The one-dimensional soft-Coulomb model of [He–H–H]²⁺

Two electrons on a continuous line repel by w(r) = 1/√(r² + 0.25), in atomic units. Fixed nuclei of charges 2, 1 and 1 at x = −2.5, 0 and 2.5 attract each with v(x) = −2/√((x + 2.5)² + 0.25) − 1/√(x² + 0.25) − 1/√((x − 2.5)² + 0.25). E is the lowest singlet, and E′ the lowest triplet. Nuclear repulsion is not included.

Bounds, including those on v and orbital energies, are rounded outwards (lower ones down, upper ones up). Gaps come from the printed numbers.

Cutting the line at ±8 with Neumann conditions can only lower E, and v ≥ −0.583 outside. With one or two electrons out there, their repulsion dropped and the rest bounded as below, the energy is at least −3.308 − 0.583 = −3.891 or −2 × 0.583 = −1.166. So a lower bound for |x| < 8 holds on the whole line, up to −3.891.

At the nuclei, v(−2.5) = −4 − 1/√6.5 − 1/√25.25 = −4.591, v(0) = −2/√6.5 − 2 − 1/√6.5 = −3.177 and v(2.5) = −2/√25.25 − 1/√6.5 − 2 = −2.790. Inside the cuts, orbitals 1 to 4 have energies of at least −3.308, −2.436, −1.990, −1.569. Dropping w gives E ≥ −2 × 3.308 = −6.616.

A preliminary trial state gives E ≤ −5.45. Bazley's inequality w ≥ P[P(w + c)⁻¹P]⁻¹P − c holds for any projection P and shift c > 0. If P keeps the orbital products with energy under the cutoff −5.45 + c, all others stay at or above −5.45, and a finite matrix gives the bound. For the orbitals (1,1) alone, ⟨w⟩ ≈ 1.342 would become 1/0.58735 − 0.5 ≈ 1.203 at c = 0.5. The cutoff −4.95 keeps (1,1), (1,2) and (1,3), where 1/(w + 0.5) ≈ [[0.587, 0.084, 0.020], [0.084, 1.022, −0.167], [0.020, −0.167, 1.272]]. From unrounded entries and orbital energies, H becomes [[−5.390, −0.149, −0.046], [−0.149, −5.231, 0.135], [−0.046, 0.135, −4.992]], which gives −5.482. The best trial state's main configurations in the first eight orbitals have these uncertified weights.
orbitals | energy | in that matrix's lowest state | in the best trial state
(1,1) | −2 × 3.308 = −6.616 | 0.7074 | 0.6009
(1,2) | −3.308 − 2.436 = −5.744 | 0.2878 | 0.3655
(1,3) | −3.308 − 1.990 = −5.298 | 0.0048 | 0.0095
(1,4) | −3.308 − 1.569 = −4.877 | left out | 0.0083
(2,2) | −2 × 2.436 = −4.872 | left out | 0.0078
(2,3) | −2.436 − 1.990 = −4.426 | left out | 0.0016
(2,4) | −2.436 − 1.569 = −4.005 | left out | 0.0016
all others | – | under 0.0005 | 0.0048

Rayleigh–Ritz with walls at ±8 gives upper bounds, and gaps are relative to w's effect, 1.16.
c | cutoff | Neumann states | lower | upper | gap | time
0.5 | −4.95 | 3 | −5.482 | −5.408 | 6.4% | 30 ms
1.5 | −3.95 | 10 | −5.462 | −5.443 | 1.6% | 20 ms
3 | −2.45 | 28 | −5.4556 | −5.4495 | 0.53% | 30 ms
5 | −0.45 | 70 | −5.4541 | −5.4518 | 0.20% | 30 ms
10 | 4.55 | 180 | −5.45343 | −5.45303 | 0.034% | 50 ms
30 | 24.55 | 602 | −5.453311 | −5.453298 | 0.0011% | 0.34 s
So −5.453311 ≤ E ≤ −5.453298. Removing one electron leaves [He–H–H]³⁺ in [−3.30779, −3.30778], costing 2.145508 to 2.145531.

The same method encloses the other state.
state | bound without w (inside the cuts) | main orbitals and weight | lower | upper | minus E
lowest triplet | −5.744 | (1,2), 91% | −5.3321129 | −5.3321108 | [0.1211851, 0.1212002]

Moving the three nuclei gives:
spacings | nuclear repulsion | that plus E | E′ − E
1.5, 1.5 | 3w(1.5) + 2w(3) = 2.5550 | [−3.99939, −3.99937] | [0.33202, 0.33206]
2, 2 | 3w(2) + 2w(4) = 1.9514 | [−3.93570, −3.93568] | [0.18693, 0.18697]
2.5, 2.5 | 3w(2.5) + 2w(5) = 1.5747117 | [−3.878600, −3.878586] | [0.1211851, 0.1212002]
3, 3 | 3w(3) + 2w(6) = 1.3186 | [−3.84186, −3.84180] | [0.08818, 0.08827]
4, 4 | 3w(4) + 2w(8) = 0.9937 | [−3.82589, −3.82562] | [0.07137, 0.07165]
The total rises at each step outwards.